Concavity in a coupling for the quantum dimer model on a graph of ten sites and twelve bonds

The bonds ⟨ij⟩ are 1–2, 2–3, 3–4, 3–5, 4–6, 5–6, 5–7, 6–8, 7–8, 7–9, 8–10, 9–10. The states are the coverings of all sites by disjoint bonds. Each way of re-pairing two dimers has amplitude −t, and adds v to the energy of the covering that allows it. Bound the lowest eigenvalue E(v) over the whole range given, and at its midpoint the ground-state mean O of dH/dv, which is the number of possible re-pairings.
  (a) t = 3; −5 ≤ v ≤ 1
  (b) t = 1; −5 ≤ v ≤ −1
  (c) t = 2; 2 ≤ v ≤ 8
  (d) t = 1; 0 ≤ v ≤ 6

Bounds are rounded outwards (lower ones down, upper ones up). Percentages come from the rounded numbers as printed.

(a) No off-diagonal element is positive, so by Perron–Frobenius some ground state is nonnegative and has every symmetry. The amplitudes are ψ₁ on [1–2 3–4 5–6 7–8 9–10], ψ₂ on [1–2 3–4 5–6 7–9 8–10], ψ₃ on [1–2 3–4 5–7 6–8 9–10], ψ₄ on [1–2 3–5 4–6 7–8 9–10], ψ₅ on [1–2 3–5 4–6 7–9 8–10]. On the amplitudes, H acts as
  (Hψ)₁ = 3vψ₁ − 3ψ₂ − 3ψ₃ − 3ψ₄
  (Hψ)₂ = −3ψ₁ + 2vψ₂ − 3ψ₅
  (Hψ)₃ = −3ψ₁ + vψ₃
  (Hψ)₄ = −3ψ₁ + 2vψ₄ − 3ψ₅
  (Hψ)₅ = −3ψ₂ − 3ψ₄ + 2vψ₅

For any positive ψ, the lowest level is a weighted average of the entry-by-entry ratios Hψ/ψ, as the overlap of ψ with that nonnegative ground state shows. So the least ratio is a lower bound (Barta). Barta's bound at the two ends:
  at v = −5, ψ = (36, 17, 8, 17, 12) gives Hψ = (−666, −314, −148, −314, −222) and E ≥ −37/2 = −18.5
  at v = 1, ψ = (33, 30, 19, 30, 29) gives Hψ = (−138, −126, −80, −126, −122) and E ≥ −80/19 ≥ −4.22
A minimum of linear functions is concave, so in between E lies above the chord through these bounds: E ≥ −6.6 + 2.38v.

The trial state (9, 6, 3, 6, 5) gives
  E ≤ [−405 − 252 − 81 − 252 − 180 + (243 + 72 + 9 + 72 + 50)v]/(81 + 36 + 9 + 36 + 25) = (−1170 + 446v)/187,
so −11.360 ≤ E(−2) ≤ −11.02. The midpoint's ground state is a trial state at both ends, so E(midpoint ± s) ≤ E(midpoint) ± sO. Thus (−4.22 + 11.02)/3 ≤ O ≤ (−11.02 + 18.5)/3, or 2.266 ≤ O ≤ 2.494. Numerically (uncertified) E(−2) ≈ −11.027 and O ≈ 2.380, so the range is 9.6% of |O|.

(b) Now
  (Hψ)₁ = 3vψ₁ − ψ₂ − ψ₃ − ψ₄
  (Hψ)₂ = −ψ₁ + 2vψ₂ − ψ₅
  (Hψ)₃ = −ψ₁ + vψ₃
  (Hψ)₄ = −ψ₁ + 2vψ₄ − ψ₅
  (Hψ)₅ = −ψ₂ − ψ₄ + 2vψ₅

Barta's bound at the two ends:
  at v = −5, ψ = (10, 2, 1, 2, 1) gives Hψ = (−155, −31, −15, −31, −14) and E ≥ −31/2 = −15.5
  at v = −1, ψ = (52, 31, 15, 31, 25) gives Hψ = (−233, −139, −67, −139, −112) and E ≥ −139/31 ≥ −4.49
The chord gives E ≥ −1.7375 + 2.7525v.

The trial state (13, 4, 2, 4, 2) gives
  E ≤ [−130 − 60 − 26 − 60 − 16 + (507 + 32 + 4 + 32 + 8)v]/(169 + 16 + 4 + 16 + 4) = (−292 + 583v)/209,
so −9.995 ≤ E(−3) ≤ −9.76. The ends then give (−4.49 + 9.76)/2 ≤ O ≤ (−9.76 + 15.5)/2, or 2.635 ≤ O ≤ 2.870. Numerically E(−3) ≈ −9.766 and O ≈ 2.789, so the range is 8.4% of |O|.

(c) Now
  (Hψ)₁ = 3vψ₁ − 2ψ₂ − 2ψ₃ − 2ψ₄
  (Hψ)₂ = −2ψ₁ + 2vψ₂ − 2ψ₅
  (Hψ)₃ = −2ψ₁ + vψ₃
  (Hψ)₄ = −2ψ₁ + 2vψ₄ − 2ψ₅
  (Hψ)₅ = −2ψ₂ − 2ψ₄ + 2vψ₅

Barta's bound at the two ends:
  at v = 2, ψ = (1, 1, 1, 1, 1) gives Hψ = (0, 0, 0, 0, 0) and E ≥ 0
  at v = 8, ψ = (7, 2, 52, 2, 1) gives Hψ = (56, 16, 402, 16, 8) and E ≥ 201/26 ≥ 7.73
The chord gives E ≥ −2.576 + 1.288v, with its left end kept and its slope rounded down.

The trial state (2, 1, 9, 1, 1) gives
  E ≤ [−44 − 6 − 36 − 6 − 4 + (12 + 2 + 81 + 2 + 2)v]/(4 + 1 + 81 + 1 + 1) = (−96 + 99v)/88,
so 3.864 ≤ E(5) ≤ 4.54. The ends then give (7.73 − 4.54)/3 ≤ O ≤ (4.54)/3, or 1.063 ≤ O ≤ 1.514. Numerically E(5) ≈ 4.528 and O ≈ 1.134, so the range is 40% of |O|.

(d) Now
  (Hψ)₁ = 3vψ₁ − ψ₂ − ψ₃ − ψ₄
  (Hψ)₂ = −ψ₁ + 2vψ₂ − ψ₅
  (Hψ)₃ = −ψ₁ + vψ₃
  (Hψ)₄ = −ψ₁ + 2vψ₄ − ψ₅
  (Hψ)₅ = −ψ₂ − ψ₄ + 2vψ₅

Barta's bound at the two ends:
  at v = 0, ψ = (36, 30, 17, 30, 28) gives Hψ = (−77, −64, −36, −64, −60) and E ≥ −15/7 ≥ −2.15
  at v = 6, ψ = (5, 1, 58, 1, 1) gives Hψ = (30, 6, 343, 6, 10) and E ≥ 343/58 ≥ 5.91
The chord gives E ≥ −2.15 + 1.343v, with its left end kept and its slope rounded down.

The trial state (3, 1, 15, 1, 1) gives
  E ≤ [−51 − 4 − 45 − 4 − 2 + (27 + 2 + 225 + 2 + 2)v]/(9 + 1 + 225 + 1 + 1) = (−106 + 258v)/237,
so 1.879 ≤ E(3) ≤ 2.82. The ends then give (5.91 − 2.82)/3 ≤ O ≤ (2.82 + 2.15)/3, or 1.030 ≤ O ≤ 1.657. Numerically E(3) ≈ 2.815 and O ≈ 1.077, so the range is 58% of |O|.